Partition function of an Ising antiferromagnet on a 3×6 square grid

Spins σ = ±1 on sites a to r have H = −ΣJσσ′ over 27 bonds.
J = −1: ab, ag, bc, bh, cd, dj, ek, fl, gh, gm, hi, jk, jp, lr, mn, op, qr
J = −2: ci, de, ef, hn, ij, io, kl, kq, no, pq
Bound ln Z at kT = 2.

Bounds are rounded outwards (lower ones down, upper ones up), and the gaps between them come from the printed numbers.

As a trial state, keep only the tree ag, bh, ci, de, ef, ek, gh, gm, hn, ij, io, jp, kl, kq, no, pq, qr. Correlations multiply along it, with t₁ = tanh(1/2) = 0.4621 and t₂ = tanh(1) = 0.7616, so the other bonds' J⟨σσ⟩ are: ab via gh, t₁³; bc via hnoi, t₁t₂⁴; cd via ijpqke, t₁²t₂⁵; dj via ekqp, t₁²t₂³; fl via ek, t₁t₂²; hi via no, t₂³; jk via pq, t₁t₂²; lr via kq, t₁t₂²; mn via gh, t₁²t₂; op via ij, t₁t₂². Gibbs–Bogoliubov adds (t₁³ + t₁²t₂ + 4t₁t₂² + t₂³ + t₁²t₂³ + t₁t₂⁴ + t₁²t₂⁵)/T to 18 ln 2 + 7 ln cosh(1/2) + 10 ln cosh(1), so ln Z ≥ 18.695. Retuning the tree's correlations gives 19.952, with jp moving most, to −0.98.

If a random tree contains each bond with probability ρ, then H is the mean of tree models with couplings J/ρ, and convexity bounds ln Z from above. With the two trees
ab, bh, cd, ci, de, ek, fl, gh, gm, hi, io, jk, jp, kl, kq, no, qr
ag, bc, ci, de, dj, ef, gh, hn, ij, io, kl, kq, lr, mn, no, op, pq
equally likely, ln Z ≤ 18 ln 2 + 14 ln cosh(1) + 2 ln cosh(2) + ln cosh(1/2) ≤ 21.320. Weighting all spanning trees by Π|J| makes ρ = |J| times the effective resistance: it runs from about 0.46 on hi to about 0.80 on ef. The unrounded values give 21.277.

Any n sites can hold Σρ ≤ n − 1, and within that limit the best ρ evens out |J|/ρ. Taking the densest part each time, and then contracting it, gives the bonds among c, d, e, f, h, i, j, k, l, n, o, p, q, with Σ|J| = 28 for twelve tree bonds; then bc, bh, lr, qr, with Σ|J| = 4 for two tree bonds; then ab, ag, gh, gm, mn, with Σ|J| = 5 for three tree bonds. So ln Z ≤ 18 ln 2 + 12 ln cosh(7/6) + 2 ln cosh(1) + 3 ln cosh(5/6) ≤ 21.077, whatever the signs.

Splitting Z by the relative signs of some spins merges them into one, which feels the sum of their fields. Each line bounds one branch's ln Z with its own best ρ, after any constant ΣJσσ′/T among the merged spins.
j = o: field −d − 4i − k − 2n − 2p; 17 ln 2 + ln cosh(2) + 2 ln cosh(5/4) + 8 ln cosh(19/16) + 2 ln cosh(1) + 3 ln cosh(5/6) ≤ 20.854
j = −o: field −d − k + 2n; 17 ln 2 + 13 ln cosh(1) + 3 ln cosh(5/6) ≤ 18.363
j = o = q: field −d − 4i − 3k − 2n − 4p − r; 16 ln 2 + 2 ln cosh(2) + ln cosh(3/2) + 2 ln cosh(5/4) + 5 ln cosh(6/5) + 2 ln cosh(1) + 3 ln cosh(5/6) ≤ 20.643
j = o = −q: field −d − 4i + k − 2n + r; 16 ln 2 + ln cosh(2) + 2 ln cosh(5/4) + 6 ln cosh(13/12) + 2 ln cosh(1) + 3 ln cosh(5/6) ≤ 18.486
j = −o = q: field −d − 3k + 2n − 2p − r; 16 ln 2 + ln cosh(3/2) + 4 ln cosh(9/8) + 7 ln cosh(1) + 3 ln cosh(5/6) ≤ 18.051
j = −o = −q: field −d + k + 2n + 2p + r; 16 ln 2 + 12 ln cosh(1) + 3 ln cosh(5/6) ≤ 17.236
The table sums Z over these branches and those of further splits, giving each its own retuned tree for the lower bound. The spins are picked greedily for the upper bound, in an untimed search. Gaps are relative to ln Z − 18 ln 2, which by enumeration is 7.777.
spins merged | ln Z ≥ | ln Z ≤ | gap | time
jo | 19.998 | 20.934 | 12% | 0.2 s
joq | 20.020 | 20.845 | 11% | 0.4 s
joqe | 20.073 | 20.762 | 8.9% | 0.5 s
joqel | 20.103 | 20.614 | 6.6% | 0.9 s
joqelh | 20.142 | 20.547 | 5.2% | 2 s
joqelhc | 20.167 | 20.396 | 2.9% | 2 s
joqelhca | 20.235 | 20.290 | 0.71% | 2 s

Of ten rings of 4 bonds, none is frustrated. Enumeration gives the levels −37 (×2), −33 (×6), −31 (×14), −29 (×28), … and ln Z = 20.254. Bethe's choice ρ = 1 gives 18.856, which the bounds already show to be too low. At other temperatures, without branching, ln Z is bounded as follows.
T | tree ≥ | exact | reweighted ≤
8 | 12.84 | 12.93 | 13.11
4 | 14.01 | 14.33 | 14.91
1 | 37.75 | 37.77 | 37.95
1/2 | 74.69 | 74.69 | 74.70